Is there a gap in a qutrit chain with the moves 02 ↔ 20 and 11 ↔ 12?

Each site of an infinite chain has the states |0⟩, |1⟩, |2⟩, and H = Σhᵢ, where hᵢ acts on 2 consecutive sites as P₁ + P₂ + 2P₃, with orthogonal projectors on
P₁: 2|02⟩ − |20⟩
P₂: 2|11⟩ − |12⟩
P₃: the span of |10⟩, |22⟩
Bound Δ, the infimum of the positive spectrum over all finite defects and domain walls between zero-energy states.

All bounds are rounded outwards (lower ones down, upper ones up). The percentage width comes from the printed bounds, as does the percentage after “at least”, which is rounded down.

The moves conserve the count N(1) + N(2). Up to period 3, the repeating pattern on which no term acts is 0.

Upper bounds. H maps a finite defect in such patterns only to other shapes and positions of it, and any positive level among these is at least Δ (z is the Bloch phase per step, tried at ±1). A search of hundreds of defects for low levels gave these examples:
- …000 1021 000…, …000 1201 000… and …000 1101 000… form a closed class, which stays in place. On it 5H = [[24,−2,0], [−2,12,−2], [0,−2,24]]. Here the lowest level is (18 − 2√11)/5 ≤ 2.274.
- …000 1 000… cannot move. On it H = 2.
- …000 2 000… only hops, in steps of 1. On it 5H = 5 − 2z − 2z⁻¹. At z = 1 this is 1/5.

On 3 sites, h₁+h₂ splits the strings on which it acts into connected classes:
002 020 200: [[4,−2,0], [−2,5,−2], [0,−2,1]]/5, eigenvalues 0, 3/5, 7/5
010 (and 4 more with this spectrum): 2
011 012 (and 2 more with this spectrum): [[4,−2], [−2,1]]/5, eigenvalues 0, 1
022 202 220: [[14,−2,0], [−2,5,−2], [0,−2,11]]/5, characteristic polynomial 25x³ − 150x² + 271x − 134, eigenvalues 0.805, 2.30, 2.90
102 110 120: [[14,0,−2], [0,14,−2], [−2,−2,2]]/5, characteristic polynomial (5x − 14)(5x² − 16x + 4), eigenvalues (8 − 2√11)/5, 14/5, (8 + 2√11)/5
111 112 121 122: [[8,−2,−2,0], [−2,5,0,−2], [−2,0,1,0], [0,−2,0,11]]/5, characteristic polynomial 125x⁴ − 625x³ + 975x² − 475x + 32, eigenvalues 0.0798, 0.750, 1.83, 2.34
222: 4

Lower bounds. Let εₘ be the least nonzero level of m consecutive terms with open ends. Terms more than 1 apart commute, so their products are ≥ 0, and ‖h‖ ≤ 2. Squaring the block and adding its translates, as Knabe did, then gives Δ ≥ (mεₘ − 2)/(m − 1), which no length below makes positive. More flexibly, a semidefinite program makes Σᵢⱼhᵢhⱼ/(m − |i − j|) − γΣhᵢ/m + Y⊗1 − 1⊗Y ≥ 0 on the block, where Y acts on the excited states of m − 1 terms, within each class of strings that they connect. Over all translates Y cancels and only distant products are missing, so H² ≥ γH and Δ ≥ γ.
m | largest matrix | εₘ ≥ | in the class of | unknowns in Y | γ | seconds
2 | 4 | 0.0797 | 111 | 4 | fails (≈ −0.82) | 0.02
3 | 8 | 0.0797 | 0111 | 34 | 0.149 | 0.1
4 | 16 | 0.0797 | 00111 | 185 | 0.199999 | 0.3
5 | 32 | 0.0797 | 000111 | – | not run | 0.09
6 | 64 | 0.0797 | 0000111 | – | not run | 0.1
7 | 128 | 0.0797 | 00000111 | – | not run | 0.5

What mattered at m = 4. Each version of that inequality is limited by a worst block state (uncertified), whose products at distance 0, 1, … add up to about the best γ, in units of its energy. With Y = 0 it has ≈0, ≈0, 51, 49% of its energy on successive terms (averaged over degenerate states), whereas Y forces equal shares.
version | % of its energy in the leading parts of h | products by distance | γ
Y = 0 | P₂: 98, P₃: 2 | 1.023, −1.256, ≈0, ≈0 | none
no products beyond distance 1 | P₂: 93, P₃: 7 | 1.0723, −1.0285 | 0.0438
full | P₁: 100 | 1.000, −0.800, ≈0, ≈0 | 0.199999

So 0.199999 ≤ Δ ≤ 1/5, a width of under 0.001% of the upper bound. The level ε₇ ≤ 0.0798, with ≈0, ≈0, ≈0, ≈0, ≈0, 51, 49% of its energy on successive terms (averaged over its degenerate states), lies at least 60% below Δ: the ends put it inside the bulk gap.